Weighted clusters for a compass-type model on an eight-coordinated tetragonal net, K = (−1, −1)

Spins 1/2 with Pauli matrices σ = (X, Y, Z) sit on an infinite eight-coordinated tetragonal net. Its 3D cell has two sites (A1, A2), and A2(0,0,1) is A2 shifted by (0,0,1) cells. Each cell's eight bonds form two symmetry classes:
class 1, K₁ = −1: x-bonds A1–A2(0,0,1), A1–A2(0,1,−1); y-bonds A1–A2(−1,0,−1), A1–A2(−1,1,1) (making separate nets)
class 2, K₂ = −1: z-bonds A1–A2, A1–A2(−1,0,0), A1–A2(0,1,0), A1–A2(−1,1,0) (making sheets)
H = Σ K σᵞᵢσᵞⱼ counts each bond once. Here γ is the bond's own axis. Bound the ground-state energy per site, e.

Bounds are rounded outwards (lower ones down, upper ones up). Unless stated otherwise, gaps and percentages come from the printed numbers.

Let k₁, k₂ be the means of ⟨σᵞσᵞ⟩ over each class. Then e = −2k₁ − 2k₂. A symmetry that permutes the bonds' axes permutes X, Y and Z with them, by a rotation that includes time reversal if the permutation is odd. A site's half of its bonds splits by axis into anticommuting sums, with norms (1, 1, 2) at A1. Their squares add, so e ≥ −√(1² + 1² + 2²) ≥ −2.4495.

Any state bounds e from above. These repeat a unit along the given cell vectors, perhaps with commuting or disjoint gates on top, so that interval arithmetic can evaluate them on the infinite lattice.
optimized unit | repeated by | e ≤
two unentangled spins | (1,0,0) (0,1,0) (0,0,1) | −2 + 10⁻⁶
two spins with 8 commuting gates exp(−iθSᶻSᶻ), one a bond, in local axes | (1,0,0) (0,1,0) (0,0,1) | −2.1221
one 16-site cluster | (1,0,2) (1,0,−2) (0,2,0) | −2.0470
one 16-site cluster joined by four 4-site gates | (2,0,0) (0,1,2) (0,1,−2) | −2.0738

For Anderson's cluster bound, spread one cell's total couplings, −4 for k₁ and −4 for k₂, over the matching terms in a cluster, to make an operator W. Averaged over its symmetry copies, ⟨W⟩ = 2e in the ground state, so e ≥ λ/2 for its lowest eigenvalue λ. The weights can be tuned, and other terms added with weights that cancel over equivalent places, since neither changes that average. These are five of 38 clusters tried with tuned weights, each the best trade-off of bound and simplicity in its size range, except IV, picked as a weaker contrast:
I, a square with two of its 22 neighbours: A1, A2, A1(0,0,−1), A2(−1,1,0), A2(−1,0,−1), A2(0,1,−1)
II, a square with four of its 22 neighbours: A1, A2, A1(0,0,−1), A2(−1,1,0), A2(−1,0,−1), A2(0,1,−1), A2(0,0,1), A2(−1,1,1)
III, a class-2 bond with eight of its 14 neighbours: A1, A2, A1(0,0,−1), A2(0,0,1), A1(0,−1,1), A2(0,1,−1), A1(1,0,1), A2(−1,0,−1), A1(1,−1,0), A2(−1,1,0)
IV, A1 with its eight neighbours and two further sites: A1, A2, A2(−1,0,0), A2(0,1,0), A2(−1,1,0), A1(0,0,1), A1(0,0,−1), A2(0,0,1), A2(−1,0,−1), A2(0,1,−1), A2(−1,1,1)
V, a class-2 bond with ten of its 14 neighbours: A1, A2, A1(0,0,−1), A2(0,0,1), A1(0,−1,1), A2(0,1,−1), A1(1,0,1), A2(−1,0,−1), A1(1,−1,0), A2(−1,1,0), A1(1,−1,−1), A2(−1,1,1)

The table has certified lower bounds on e, with the number of free weights in brackets. The gap is from a row's best bound to the best trial state's energy, relative to that energy's magnitude, 2.1221.
cluster | sites | bonds by class | equal weights | tuned weights | added pair terms | added four-site terms | gap | seconds
I | 6 | 4+4 | −2.3430 | none free | none free | none free | 10% | <0.1
II | 8 | 6+4 | −2.2715 | −2.2494 (3) | −2.2240 (18) | not run | 4.8% | 0.3
III | 10 | 8+7 | −2.2845 | −2.2304 (6) | −2.2279 (31) | not run | 5.0% | 0.7
IV | 11 | 8+8 | −2.2710 | −2.2444 (2) | −2.2150 (13) | not run | 4.4% | 1
V | 12 | 10+7 | −2.2632 | −2.1908 (7) | −2.1848 (52) | not run | 3.0% | 18
On V, tuned weights close 51% of the gap from −2.2632 and added pair terms 4.3%.

Number the sites of V from 1 to 12. Each row's terms share its weight evenly.
for | terms | equal weight | mean in a ground state of that W | tuned weight
k₁ | 1–4, 2–3 | −0.8 | 0.181 | −1
k₁ | 1–6, 2–5 | −0.8 | 0.247 | −0.9
k₁ | 1–8, 2–7 | −0.8 | 0.303 | −0.9
k₁ | 1–12, 2–11 | −0.8 | 0.409 | −0.8
k₁ | 3–10, 4–9 | −0.8 | 0.269 | −0.4
k₂ | 1–2 | −4/7 | 0.719 | −2.3
k₂ | 1–10, 2–9 | −8/7 | 0.809 | −0.9
k₂ | 3–6, 4–5 | −8/7 | 0.916 | −0.3
k₂ | 3–8, 4–7 | −8/7 | 0.889 | −0.5
Equal weights let k₁ be 0.181 on 1–4 but 0.409 on the equivalent 1–12. Tuning gives these two terms the weights −0.50 and −0.40, and both means become 0.230 in a mixture of the tuned W's lowest states. With these rounded weights, interval Cholesky factorization proves W ≥ −4.3828, so e ≥ −2.1914. The table's −2.1908 comes from a separate certificate, with the weights tuned to seven decimals.

That optimum still tells apart operators that the lattice makes equivalent. Added terms equalize the sets (a) and (b) in turn, each the best of up to four tried, using three of the 45 further free weights.
set | added terms | mean just before its turn | weight
(a) | Z₁Z₉, Z₂Z₁₀ | 0.863 | 0.053
(a) | Z₃Z₁₁, Z₄Z₁₂ | 0.012 | −0.389
(a) | Z₅Z₇, Z₆Z₈ | 0.854 | 0.336
(b) | X₄X₆, X₃X₅ | 0.242 | −0.087
(b) | Y₈Y₁₂, Y₇Y₁₁ | 0.319 | 0.087
The nine earlier weights are now −1.089, −0.766, −0.805, −0.924, −0.416, −2.28, −0.965, −0.382, −0.373. With this rounding, W ≥ −4.3696, so e ≥ −2.1848, a gain of 0.0066. With unrounded weights, the two steps bring 71% and 29% of the gain.

So −2.1848 ≤ e ≤ −2.1221, which is 0.1221 to 0.1848 below the unentangled state's −2.
uncertified mean | optimum of cluster V | best trial state | difference × coefficient in e
k₁ | 0.2198 | 0.1193 | 0.2010
k₂ | 0.8725 | 0.9417 | −0.1384
The last column adds up to 0.0626, which differs from cluster V's gap of 0.0627 owing to rounding.

Retuning cluster III, without added terms, at other values of K₂ gives these bounds, beside its uncertified means:
K₂ | e ≥ | k₁ | k₂
−1.75 | −3.6161 | 0.13 | 0.96
−1.5 | −3.1396 | 0.15 | 0.94
−1.25 | −2.6744 | 0.19 | 0.91
−0.75 | −1.8310 | 0.37 | 0.72
−0.5 | −1.5298 | 0.54 | 0.46
0 | −1.3334 | 0.67 | 0.00
Used as a trial state at another K₂, the original ground state has energy e + (2k₂)(K₂ + 1), which can't be below that row's bound. Since e ≤ −2.1221, K₂ = −0.5 gives k₂ ≥ (−1.5298 + 2.1221)/1 ≥ 0.592 and K₂ = −1.75 gives k₂ ≤ (−3.6161 + 2.1221)/(−1.5) ≤ 0.996.